Carrying a lower bound's operators from one molecule to another: 5 electrons in 4 orbitals of BAs⁻ at 1.75 Å

BAs⁻, with its nuclei 1.75 Å apart along z. We keep 5 electrons in 4 localized ROHF/def2-SVP orbitals of the doublet, and freeze the other 34. Filled in the mean field: 1 = πx(B–As), 2 = πy(B–As). Half filled: 3 = sp(B). Empty: 4 = πx*(B–As).

Let a_p and b_p remove an up and a down electron from orbital p, and E_pq = a_p†a_q + b_p†b_q. Then H = Σ h_pq E_pq + ½ Σ (pq|rs) (E_pq E_rs − δ_qr E_ps) is defined by these rounded integrals, with h_pq = h_qp and (pq|rs) = (qp|rs) = (rs|pq). Any others are set to zero. That can drop small repulsion integrals, apart from their mean field, which we add to h. With that and the rounding, this H is only a model of the active space. Energies are in millihartree.
h11 = −1277, h22 = −1277, h33 = −1253, h44 = −1123, h14 = −65
(11|11) = 337, (11|22) = 306, (11|33) = 274, (11|44) = 328, (22|22) = 337, (22|33) = 274, (22|44) = 304, (33|33) = 464, (33|44) = 360, (44|44) = 385
(12|12) = 16, (13|13) = 10, (14|14) = 82, (23|23) = 10, (24|24) = 9, (34|34) = 33
(11|14) = −8, (22|14) = −3, (33|14) = 85, (44|14) = 51
(12|24) = −2, (13|34) = 15

E₀ is the lowest energy of this finite-basis H for 5 electrons with total spin 1/2. ⟨H⟩ is linear in the moments γ_pq = ⟨E_pq⟩ and Γ(pq|rs) = ⟨E_pq E_rs⟩ − δ_qr γ_ps, the spin-free one- and two-electron reduced density matrices (RDMs). As H is real, we can take the state to be real, with γ_pq = γ_qp and Γ(pq|rs) = Γ(rs|pq) = Γ(qp|sr). Minimizing ⟨H⟩ over all values of the moments that meet a chosen set of necessary conditions is a semidefinite program, and gives a lower bound (the variational 2-RDM method, or bootstrap).

Our operators are the excitations E_pq, the triplet excitations M_pq = √6 b_p†a_q, the singlet pairs S_pq = b_q a_p + b_p a_q, the triplet pairs T_pq = √6 a_q a_p, the hole pairs S† and T†, and c_p = √2 a_p and c†. The square roots only clear fractions. Averaging a state over all directions of its spin leaves γ and Γ unchanged, so we always do so, for trial states too. Then γ and Γ determine the averages of our operators' products. Normal ordering gives
⟨E_pq†E_rs⟩ = δ_pr γ_qs + Γ(qp|rs)
⟨M_pq†M_rs⟩ = 3δ_pr γ_qs − Γ(qp|rs) − 2Γ(qs|rp)
⟨S_pq†S_rs⟩ = Γ(pr|qs) + Γ(ps|qr)
⟨T_pq†T_rs⟩ = Γ(pr|qs) − Γ(ps|qr)
For holes, add 2δ_pq w_rs + 2δ_rs w_pq − δ_ps w_rq − δ_rq w_ps to each Γ(pq|rs), where w = δ − γ.

The N-representability conditions that we impose are:
- Sum rules, two for the number of electrons and one for the total spin: Σ γ_pp = 5, Σ_r Γ(pq|rr) = 4γ_pq and Σ Γ(pq|qp) = −4.
- Box bounds: 0 ≤ γ_pp ≤ 2, 0 ≤ Γ(pp|qq) ≤ 4, and any other γ is within ±1 and Γ within ±2.
- ⟨A†A⟩ ≥ 0 for each single operator A above.
- The square O†O has ⟨O†O⟩ ≥ 0 for every real combination O of the operators in a chosen basis, so that their moment matrix ⟨A†B⟩ is positive semidefinite. It has a block for each type of operator, and the constant 1 counts as type E. Complete blocks give the P (S, T), Q (S†, T†) and G (E, M) conditions.

This H is small enough to diagonalize, so we do that first. To make a trial state, we take the main kets of the exact lowest state, and optimize and round their amplitudes. This trial state, which we don't normalize, gives an upper bound. In its kets, pq creates the singlet pair a_p†b_q† + a_q†b_p†, pp creates a_p†b_p†, and a lone p creates a_p†.
ψ = 50|11 22 3⟩ − 8|22 44 3⟩ − 4|13 22 4⟩
Its energy is U ≈ −3434.661, and its correlation energy, counted from its first ket, is 15.7. The orbitals hold 1.94, 2.00, 1.00 and 0.06 electrons. By the gap we mean U minus the lower bound, and by a gain or loss a rise or fall of the lower bound. We also solve with complete blocks beforehand, and use that bound and E₀ to judge our progress and decide when to stop.

We start with these operators in the basis:
Complete blocks: M, T†
The bound is then −3487.3.

At each step we look for single operators or small groups that would rule out the current minimizer, and shortlist them, mainly by cheap estimates that use ψ. We try each candidate by solving again, and keep the one that raises the bound most per operator. Those that we show or work through are picked afterwards: the winner, and a sample that favours large gains and violations. Choices are made before rounding, and ties or very near ties are broken arbitrarily. Gains, losses and computed bounds follow from the rounded gaps, so a very small gain or loss shows as zero. Moments, matrix entries, weights and other diagnostics are each rounded from unrounded values, so they can disagree in the last digits, or show as zero when small. Numbers are computed in floating point unless they are called proved. Proved bounds are rounded outwards, and the windows between them come from the printed numbers, as do percentages. By the minimizer we mean the optimal moments, taken near their analytic centre if they aren't unique.

The dual solution is a certificate: it writes ⟨H⟩ as the bound plus nonnegative terms, such as weighted squares. A term's slack is its value in ψ, so the slacks add up to the gap and show where the bound, or ψ, falls short. In a tight certificate, an operator's square can therefore have a large weight only if the operator nearly annihilates ψ. A certificate's split into squares isn't unique, so squares that we quote in different places can come from different splits.

Step 1. The gap is 52.6. We try 22 candidates, and show 9.
Slack in each block or other part of the certificate, leaving out any that rounds to zero: single operators 3, M 50.
Terms with most slack, taking at most one from each block: the square of M34 − 0.73 M31 − 0.32 M43 + 0.22 M13 with weight 22 has 34.
(a) The minimizer has Γ(11|11) = 1.06 (1.93 in ψ) and Γ(11|14) = 0.31 (0.08 in ψ; coefficient −16 in ⟨H⟩). For A = S11† and B = S14†,
⟨A†A⟩ = 4 − 4γ11 + 2Γ(11|11) = 0
⟨A†B⟩ = −2γ14 + 2Γ(11|14) = 0.60, ⟨B†B⟩ = 2 − γ11 − γ44 + Γ(11|44) + Γ(14|41) = 0
So O = A − B has ⟨O†O⟩ = −1.2, against 0.06 in ψ.
Adding S11† and S14† gains 19.0.
(b) The minimizer has Γ(14|41) = −0.50 (−0.01 in ψ; coefficient 82 in ⟨H⟩), Γ(13|43) = −0.23 (0.00 in ψ; coefficient 30 in ⟨H⟩), Γ(11|44) = 0.52 and Γ(33|33) = 0.44. For O = S14 + 0.4 S33,
⟨O†O⟩ = [Γ(11|44) + Γ(14|41)] + 0.32Γ(33|33) + 1.6Γ(13|43) = 0.02 + 0.14 − 0.37 = −0.21, against 0.006 in ψ.
Adding S14 and S33 gains 5.1.
(c) The minimizer has Γ(11|11) = 1.06 (1.93 in ψ), Γ(12|12) = −0.32 (0.00 in ψ; coefficient 16 in ⟨H⟩), Γ(22|22) = 1.50 (2.00 in ψ), γ11 = 1.53, γ22 = 1.75, γ44 = 0.50, Γ(14|14) = −0.54, Γ(24|24) = −0.25 and Γ(44|44) = 0.42. For O = S11† + 0.9 S22† + 0.4 S44†,
⟨O†O⟩ = [4 − 4γ11 + 2Γ(11|11)] + 0.81[4 − 4γ22 + 2Γ(22|22)] + 0.16[4 − 4γ44 + 2Γ(44|44)] + 3.6Γ(12|12) + 1.6Γ(14|14) + 1.44Γ(24|24) = 0.00 + 0.00 + 0.45 − 1.15 − 0.86 − 0.36 = −1.92, against 0.22 in ψ.
Adding S11†, S22† and S44† gains 15.8.
Gains from other candidates: E11, E14 and E33 → 26.3; E12, E21 and E24 → 1.6; E14, E22 and E33 → 24.0; E14 and E33 → 5.2; S11†, S14† and S22† → 26.7; S14† and S22† → 4.8.
We keep S11† and S14†. The new certificate has S11† in the square of S14† − 0.5 S11†, with weight 60.

In tables, O combines the new operators, and perhaps some already in the basis, so that its square has a negative average at the minimizer.

Steps 2 to 6, showing only what we keep:
step | gap | add | O | ⟨O†O⟩ | in ψ | gain
2 | 33.6 | S33† | S33† + 0.9 S11† | −1.1 | 0.08 | 12.9
3 | 20.67 | S44† | S11† + 0.8 S33† + 0.4 S44† | −0.47 | 0.22 | 6.33
4 | 14.34 | S22† | S22† + S33† | −1.2 | 0 | 6.19
5 | 8.15 | S12†, S24† | S12† − 0.8 S24† | −0.15 | 0 | 1.96
6 | 6.19 | S11, S33, S44 | S44 + 0.8 S33 + 0.2 S11 | −0.50 | 0.006 | 2.56

With 10 operators added, the gap is 3.63. We stop here, and accept this gap against the 1.476 that complete blocks would leave. We try removing each operator in turn, and drop 10 that add little. We keep these, with a gap of 3.66:
Block M: all but M12, M13, M22, M23, M32 and M42
Block S: S11, S33, S44
Block S†: all but S13†, S23† and S34†
Block T†: T12†, T24†

The sum-of-squares certificate for the conditions that we chose, rounded to rational numbers and verified in exact arithmetic, proves E₀ ≥ −3438.33. These are some of its main squares:
weight | operator | slack
92 | S14† − 0.51 S11† + 0.08 S33† − 0.06 S44† + … | 0.09
53 | M14 − 0.18 M41 − 0.16 M33 + 0.13 M44 + … | 1.35
20 | M44 − 0.28 M11 − 0.04 M41 + … | 0.53
19 | S44 + 0.31 S33 + 0.18 S11 | 0.04
To see why S11† and S44† go together, note that S11†|22 44 3⟩ = S44†|11 22 3⟩. These kets have amplitudes −8 and 50 in ψ, so they cancel in S11† + 0.16 S44†. Its square averages to 0 in ψ, against 0.10 for S11† alone.
Note that M14|22 44 3⟩ = −M41|11 22 3⟩. These kets have amplitudes −8 and 50 in ψ, so they cancel in M14 − 0.16 M41. Its square averages to 0.019 in ψ, against 0.17 for M14 alone.
Note that S44|22 44 3⟩ = S11|11 22 3⟩. These kets have amplitudes −8 and 50 in ψ, so they cancel in S44 + 0.16 S11. Its square averages to 0 in ψ, against 0.10 for S44 alone.

With the trial state, we have proved −3438.33 ≤ E₀ ≤ −3434.66, a window of 3.67, or 23% of ψ's correlation energy. Our earlier diagonalization gave E₀ ≈ −3434.84, so the lower bound is off by 3.49 and the upper by 0.18.

The next molecule: The nitrate radical (NO₃, SMILES O=[N+]([O-])[O], with its heavy atoms numbered from the left), with its O1–N, N–O3 and N–O4 bonds stretched from 1.22 to 1.45 Å. It lies in the xz plane. We keep 5 electrons in 4 localized ROHF/6-31G* orbitals of the doublet, and freeze the other 26. Filled in the mean field: 1 = πy(N–O3), 2 = πy(N–O4). Half filled: 3 = px(O1). Empty: 4 = πy*(O3–N–O4). We choose molecules whose active orbitals, when localized, have the same pattern of σ and π bonds, if any. We number each one's orbitals to match the last as well as we can, by their integrals and mean-field density, and carry each operator over by those numbers. H now has these integrals:
h11 = −1941, h22 = −1941, h33 = −1719, h44 = −1806, h12 = −71, h14 = 43, h24 = 43
(11|11) = 622, (11|22) = 270, (11|33) = 237, (11|44) = 430, (22|22) = 622, (22|33) = 237, (22|44) = 430, (33|33) = 813, (33|44) = 313, (44|44) = 525
(12|12) = 19, (14|14) = 123, (24|24) = 123, (34|34) = 3
(11|12) = −11, (11|14) = 118, (11|24) = −77, (22|12) = −11, (22|14) = −77, (22|24) = 118, (33|12) = 21, (33|14) = −43, (33|24) = −43, (44|12) = 31, (44|14) = −60, (44|24) = −60
(12|14) = −35, (12|24) = −35, (14|24) = 9

As before, we first diagonalize H, solve with complete blocks, and make a trial state:
ψ = 100|11 22 3⟩ − 17|11 44 3⟩ − 17|22 44 3⟩ − 5|11 24 3⟩ − 5|14 22 3⟩
Its energy is U ≈ −6290.391, and its correlation energy, counted from its first ket, is 41. The orbitals hold 1.94, 1.94, 1.00 and 0.12 electrons.

With the same 22 operators, the bound is −6300.51 and the gap is 10.12. This is what removing some of them would lose, for the last H and for this one:
operator | loss before | loss now
M11 | 0.24 | 8.91
M14 | 22.22 | 10.02
M21 | 0.20 | 59.1
M24 | 0.20 | 43.3
M34 | 0.38 | 0.00
M44 | 4.19 | 15.47
S12† | 7.15 | 204.5
S24† | 7.15 | 798
S44† | 21.55 | 228.3

Step 1. The gap is 10.12. We try 21 candidates, and show 10.
Slack by part: single operators 0.7, M 1.8, S 3.7, S† 3.9.
Terms with most slack: the square of S22† + 0.38 S12† + 0.33 S44† − 0.29 S14† + … with weight 51 has 3.9; the square of S44 + 0.12 S11 + … with weight 31 has 3.7.
(a) The minimizer has Γ(14|42) = 0.191 (0.01 in ψ; coefficient 18 in ⟨H⟩), γ11 = 1.95, γ22 = 1.879, γ44 = 0.17, Γ(11|22) = 3.678, Γ(12|12) = 0.062, Γ(12|21) = −1.81, Γ(12|44) = −0.18 and Γ(44|44) = 0.03. For O = M12 + 0.7 M21 + 0.6 M44,
⟨O†O⟩ = [3γ22 − 2Γ(11|22) − Γ(12|21)] + 0.49[3γ11 − 2Γ(11|22) − Γ(12|21)] + 0.36[3γ44 − 3Γ(44|44)] − 4.2Γ(12|12) − 2.04[Γ(12|44) + 2Γ(14|42)] = 0.09 + 0.15 + 0.15 − 0.26 − 0.41 = −0.28, against 0.017 in ψ.
Adding M12 gains 3.19.
(b) The minimizer has Γ(24|24) = −0.45 (−0.32 in ψ; coefficient 123 in ⟨H⟩) and Γ(22|22) = 1.88. For O = S44 + 0.2 S22,
⟨O†O⟩ = 2Γ(44|44) + 0.08Γ(22|22) + 0.8Γ(24|24) = 0.060 + 0.150 − 0.360 = −0.150, against 0.12 in ψ.
Adding S22 gains 6.88.
(c) The minimizer has Γ(14|41) = −0.12 and Γ(24|42) = −0.07. For O = E14 − 0.9 E24,
⟨O†O⟩ = [γ44 + Γ(14|41)] + 0.81[γ44 + Γ(24|42)] − 1.8Γ(14|42) = 0.05 + 0.08 − 0.34 = −0.21, against 0.10 in ψ.
Adding E14 and E24 gains 0.71.
Gains from other candidates: E12 and E44 → 0.23; M22 → 4.24; M42 → 4.64; S12 → 0.73; T12, T14 and T24 → 0.10; T14 and T24 → 0.09; T14† → 1.51.
We keep S22, which takes a singlet pair from πy(N–O4). Note that S44|11 44 3⟩ = S22|11 22 3⟩. These kets have amplitudes −17 and 100 in ψ, so they cancel in S44 + 0.17 S22. Its square averages to 0.11 in ψ, against 0.22 for S44 alone. The new certificate has S22 in the square of S44 + 0.18 S22 + 0.16 S11 + …, with weight 56, and its cross terms with S22 supply 41 of the coefficient 123 of Γ(24|24) in ⟨H⟩.

Step 2. The gap is 3.24. We try 13 candidates, and show 7.
Slack by part: single operators 0.41, M 1.11, S 0.82, S† 0.90.
Terms with most slack: the square of S12† − 0.43 S14† + 0.4 S22† − 0.37 S24† + … with weight 41 has 0.9; the square of S44 + 0.18 S22 + 0.16 S11 + … with weight 56 has 0.8; the square of M11 + 0.61 M44 + 0.53 M21 + 0.16 M24 + … with weight 17 has 0.8.
(a) The minimizer has Γ(11|12) = 0.019 (−0.005 in ψ; coefficient −22 in ⟨H⟩), γ11 = 1.935, γ12 = −0.002, γ22 = 1.930, Γ(11|11) = 1.921, Γ(11|22) = 3.738, Γ(12|12) = 0.060 and Γ(12|21) = −1.86. For O = M11 + 0.9 M12 + 0.9 M21,
⟨O†O⟩ = [3γ11 − 3Γ(11|11)] + 0.81[3γ22 − 2Γ(11|22) − Γ(12|21)] + 0.81[3γ11 − 2Γ(11|22) − Γ(12|21)] + 1.8[3γ12 − 3Γ(11|12)] − 5.4Γ(11|12) − 4.86Γ(12|12) = 0.042 + 0.141 + 0.153 − 0.113 − 0.103 − 0.292 = −0.172, against 0.062 in ψ.
Adding M12 gains 2.05.
(b) The minimizer has γ44 = 0.135 (0.118 in ψ) and Γ(14|42) = 0.05 (0.01 in ψ; coefficient 18 in ⟨H⟩). For A = T14† and B = T24†,
⟨A†A⟩ = 6 − 3γ11 − 3γ44 + Γ(11|44) − Γ(14|41) = 0
⟨A†B⟩ = −3γ12 + Γ(12|44) − Γ(14|42) = −0.08, ⟨B†B⟩ = 6 − 3γ22 − 3γ44 + Γ(22|44) − Γ(24|42) = 0
So O = A + B has ⟨O†O⟩ = −0.16, against 0 in ψ.
Adding T14† gains 0.31.
(c) The minimizer has Γ(24|24) = −0.36 (−0.32 in ψ; coefficient 123 in ⟨H⟩) and Γ(24|42) = −0.059 (−0.054 in ψ; coefficient 123 in ⟨H⟩). For A = E24, B = E42 and C = E33,
⟨A†A⟩ = γ44 + Γ(24|42) = 0.0764
⟨A†B⟩ = Γ(24|24) = −0.359, ⟨B†B⟩ = γ22 + Γ(24|42) = 1.87
⟨A†C⟩ = Γ(24|33) = −0.098, ⟨B†C⟩ = Γ(24|33) = −0.10, ⟨C†C⟩ = γ33 + Γ(33|33) = 1
So O = A + 0.2B + 0.1C has ⟨O†O⟩ = −0.0060, against 0.0030 in ψ.
Adding E24, E33 and E42 gains 0.19.
Gains from other candidates: E32 and E34 → 0.00; M42 → 1.37; S12 → 0.60; S24 → 0.06.
We keep M12, which moves an electron from πy(N–O4) to πy(N–O3) and flips its spin. Since M12 puts an electron into the nearly full πy(N–O3), it nearly annihilates ψ, and its square averages to only 0.18 there. The new certificate has M12 in the square of M12 + M21 + 0.74 M11 − 0.22 M24 + …, with weight 13.

With 2 operators added, the gap is 1.189. We stop here, and accept this gap against the 0.251 that complete blocks would leave. We try removing each operator in turn, and drop M31, M33, M34, M43 and S33, which add little. The gap is then 1.209.

The sum-of-squares certificate for the conditions that we chose, rounded to rational numbers and verified in exact arithmetic, proves E₀ ≥ −6291.601. These are some of its main squares:
weight | operator | slack
148 | S14† + 0.53 S11† − 0.28 S12† − 0.15 S22† + … | 0.01
138 | S24† + 0.61 S22† − 0.24 S11† − 0.24 S12† + … | 0.002
64 | S11† + 0.85 S22† + 0.42 S12† + 0.33 S44† | 0.06
59 | S44 + 0.17 S22 + 0.16 S11 | 0.77
Since S14† puts an electron into the nearly full πy(N–O3), it nearly annihilates ψ, and its square averages to only 0.0094 there.

With the trial state, we have proved −6291.601 ≤ E₀ ≤ −6290.391, a window of 1.210, or 3.0% of ψ's correlation energy. Our earlier diagonalization gave E₀ ≈ −6290.401, so the lower bound is off by 1.200 and the upper by 0.010.

Here is a summary, with the gap that each H has if we give it the final basis, or complete blocks:
molecule | gap at first | added | dropped | kept | gap then | with the final basis | with complete blocks
1 | 52.6 | 10 | 10 | 22 | 3.66 | 65.0 | 1.476
2 | 10.12 | 2 | 5 | 19 | 1.209 | 1.209 | 0.251